Weighted clusters for the spin-1/2 Heisenberg model on the bilayer checkerboard lattice, J = (1, 0.5, 0.5)

Spins 1/2 sit on the infinite bilayer checkerboard lattice. Its 2D cell has four sites (A1 to A4), and A2(−1,0) is A2 shifted by (−1,0) cells. Each cell's 14 bonds form three symmetry classes:
class 1, J₁ = 1: A1–A2, A1–A2(−1,0), A1–A2(0,1), A1–A2(−1,1), A3–A4, A3–A4(1,0), A3–A4(0,−1), A3–A4(1,−1) (in a layer, making separate nets)
class 2, J₂ = 0.5: A1–A1(0,1), A2–A2(1,0), A3–A3(1,0), A4–A4(0,1) (in a layer, making chains)
class 3, J₃ = 0.5: A1–A4, A2–A3 (rungs, making dimers)
H = Σ J Sᵢ·Sⱼ counts each bond once, with ħ = 1. Bound the ground-state energy per site, e.

Bounds are rounded outwards (lower ones down, upper ones up). Unless stated otherwise, gaps and percentages come from the printed numbers.

Let c₁, c₂, c₃ be the means of ⟨S·S⟩ over each class. Then e = 2c₁ + 0.5 c₂ + 0.25 c₃. Adding angular momenta shows 4c₁ + c₃ ≥ −7/4 on a five-arm star (A1, A2, A4, A2(−1,0), A2(0,1), A2(−1,1)) and 2c₁ + c₂ ≥ −3/4 on a triangle (A1, A2, A1(0,−1)). Multiplying by 0.25 and 0.5 and summing gives e ≥ −0.8125.

Any state bounds e from above. These repeat a unit along the given cell vectors, perhaps with commuting or disjoint gates on top, so that interval arithmetic can evaluate them on the infinite lattice.
optimized unit | repeated by | e ≤
four unentangled spins | (1,0) (0,1) | −0.4375 + 10⁻⁶
four spins with 14 commuting gates exp(−iθSᶻSᶻ), one a bond, in local axes | (1,0) (0,1) | −0.5851
two 12-site clusters | (2,−2) (1,2) | −0.5606
one 16-site cluster joined by four 4-site gates | (2,0) (1,−2) | −0.5996

For Anderson's cluster bound, spread one cell's total couplings, 8 for c₁, 2 for c₂ and 1 for c₃, over the matching terms in a cluster, to make an operator W. Averaged over its symmetry copies, ⟨W⟩ = 4e in the ground state, so e ≥ λ/4 for its lowest eigenvalue λ. The weights can be tuned, and other terms added with weights that cancel over equivalent places, since neither changes that average. These are six of 50 clusters tried with tuned weights, each the best trade-off of bound and simplicity in its size range, except III, picked as a weaker contrast:
I, A1 with five of its seven neighbours: A1, A4, A2, A2(−1,0), A2(0,1), A2(−1,1)
II, A1 with its seven neighbours: A1, A4, A1(0,1), A1(0,−1), A2, A2(−1,0), A2(0,1), A2(−1,1)
III, a tetrahedron with four of its 16 neighbours: A1, A2, A1(0,−1), A2(−1,0), A3, A4, A3(−1,0), A4(0,−1)
IV, A1 with its seven neighbours and two further sites: A1, A4, A1(0,1), A1(0,−1), A4(0,1), A4(0,−1), A2, A2(−1,0), A2(0,1), A2(−1,1)
V, a triangle with ten of its 13 neighbours: A1, A2, A1(0,−1), A2(−1,0), A2(0,1), A2(0,−1), A2(−1,1), A2(−1,−1), A1(0,1), A1(0,−2), A3, A4, A4(0,−1)
VI, a tetrahedron with twelve of its 16 neighbours: A1, A2, A1(0,−1), A2(−1,0), A3, A4, A3(−1,0), A4(0,−1), A1(1,0), A1(−1,0), A2(0,1), A2(0,−1), A1(1,−1), A1(−1,−1), A2(−1,1), A2(−1,−1)

The table has certified lower bounds on e, with the number of free weights in brackets. The gap is from a row's best bound to the best trial state's energy, relative to that energy's magnitude, 0.5996.
cluster | sites | bonds by class | equal weights | tuned weights | added pair terms | added four-site terms | gap | seconds
I | 6 | 4+2+1 | −0.6749 | none free | none free | none free | 13% | <0.1
II | 8 | 8+4+1 | −0.7901 | −0.6741 (2) | none free | none free | 12% | 0.2
III | 8 | 8+4+4 | −0.8874 | none free | none free | none free | 48% | <0.1
IV | 10 | 8+6+3 | −0.8664 | −0.6732 (4) | −0.6661 (7) | −0.6651 (25) | 11% | 0.5
V | 13 | 14+7+3 | −0.7599 | −0.6584 (11) | −0.6519 (26) | not run | 8.7% | 3
VI | 16 | 20+8+4 | −0.7906 | −0.6586 (5) | −0.6522 (7) | not run | 8.8% | 16
On V, tuned weights close 63% of the gap from −0.7599 and added pair terms 4.1%. The 6 sites of I beat the 8 of III by 0.2125.

Number the sites of V from 1 to 13. Each row's terms share its weight evenly.
for | terms | equal weight | mean in a ground state of that W | tuned weight
c₁ | 1–2, 2–3 | 8/7 | −0.333 | 1.906
c₁ | 1–4, 3–4 | 8/7 | −0.346 | 1.91
c₁ | 1–5, 3–6 | 8/7 | −0.339 | 1.89
c₁ | 1–7, 3–8 | 8/7 | −0.339 | 1.887
c₁ | 5–9, 6–10 | 8/7 | −0.497 | 0.184
c₁ | 7–9, 8–10 | 8/7 | −0.497 | 0.183
c₁ | 11–12, 11–13 | 8/7 | −0.462 | 0.04
c₂ | 1–3 | 2/7 | 0.149 | −0.497
c₂ | 1–9, 3–10 | 4/7 | 0.190 | 0.515
c₂ | 2–4 | 2/7 | 0.241 | 0.939
c₂ | 5–7, 6–8 | 4/7 | 0.250 | 0.903
c₂ | 12–13 | 2/7 | 0.236 | 0.14
c₃ | 1–12, 3–13 | 2/3 | −0.246 | 1.001
c₃ | 2–11 | 1/3 | −0.272 | −0.001
Equal weights let c₁ be −0.497 on 7–9 but −0.333 on the equivalent 1–2. Tuning gives these two terms the weights 0.092 and 0.95, and both means become −0.345 in a mixture of the tuned W's lowest states. For total Sᶻ = 1/2, 3/2, 5/2, 7/2, 9/2, W's lowest levels are −2.6339, −2.6339, −2.6337, −2.6337, −2.6110, and no other sector goes below the least of them. With these rounded weights, interval Cholesky factorization proves W ≥ −2.6339, so e ≥ −0.6585. The table's −0.6584 comes from a separate certificate, with the weights tuned to seven decimals.

That optimum still tells apart operators that the lattice makes equivalent. Added terms equalize the sets (a), (b) and (c) in turn, each the best of up to four tried, using nine of the 15 further free weights.
set | added terms | mean just before its turn | weight
(a) | S·S on 1–6, 3–5 | −0.167 | 0.275
(a) | S·S on 1–8, 3–7 | −0.167 | 0.277
(a) | S·S on 2–9, 2–10 | −0.197 | −0.272
(a) | S·S on 4–9, 4–10 | −0.197 | −0.28
(b) | S·S on 1–13, 3–12 | −0.153 | 0.217
(b) | S·S on 4–11 | −0.260 | −0.21
(b) | S·S on 9–12, 10–13 | −0.278 | −0.007
(c) | S·S on 1–11, 3–11 | 0.174 | −0.628
(c) | S·S on 2–12, 2–13 | 0.209 | 0.063
(c) | S·S on 4–12, 4–13 | 0.199 | −0.073
(c) | S·S on 5–12, 6–13 | 0.206 | 0.319
(c) | S·S on 7–12, 8–13 | 0.206 | 0.319
The 14 earlier weights are now 2.092, 2.189, 1.784, 1.787, 0.057, 0.058, 0.033, 0.722, −0.557, 0.869, 0.854, 0.112, 1.142, −0.142. With this rounding, W ≥ −2.6084, so e ≥ −0.6521, a gain of 0.0064. With unrounded weights, the three steps bring 22%, 38% and 40% of the gain. The table's −0.6519 comes from a separate certificate, with all 26 free weights tuned to seven decimals.

The best lower bound is the table's entry for V with added pair terms, whose certificate isn't printed. So −0.6519 ≤ e ≤ −0.5996, which is 0.1621 to 0.2144 below the unentangled state's −0.4375. Diagonalizing 20 sites with periods (2,−1) (1,2) gives an uncertified −0.6432.
uncertified mean | optimum of cluster V | best trial state | difference × coefficient in e
c₁ | −0.3399 | −0.3201 | 0.0396
c₂ | 0.1873 | 0.1940 | 0.0034
c₃ | −0.2631 | −0.2261 | 0.0093
The last column adds up to 0.0523, which is cluster V's gap.

Retuning cluster V, without added terms, at other values of J₃ gives these bounds, beside its uncertified means:
J₃ | e ≥ | c₁ | c₂ | c₃
−0.1 | −0.6209 | −0.35 | 0.19 | 0.19
0.1 | −0.6183 | −0.35 | 0.19 | −0.15
0.3 | −0.6358 | −0.35 | 0.19 | −0.20
0.7 | −0.6861 | −0.34 | 0.19 | −0.30
0.9 | −0.7184 | −0.33 | 0.18 | −0.35
1.3 | −0.7969 | −0.29 | 0.15 | −0.44
Used as a trial state at another J₃, the original ground state has energy e + (0.5 c₃)(J₃ − 0.5), which can't be below that row's bound. Since e ≤ −0.5996, J₃ = 1.3 gives c₃ ≥ (−0.7969 + 0.5996)/0.4 ≥ −0.494 and J₃ = −0.1 gives c₃ ≤ (−0.6209 + 0.5996)/(−0.3) ≤ 0.071.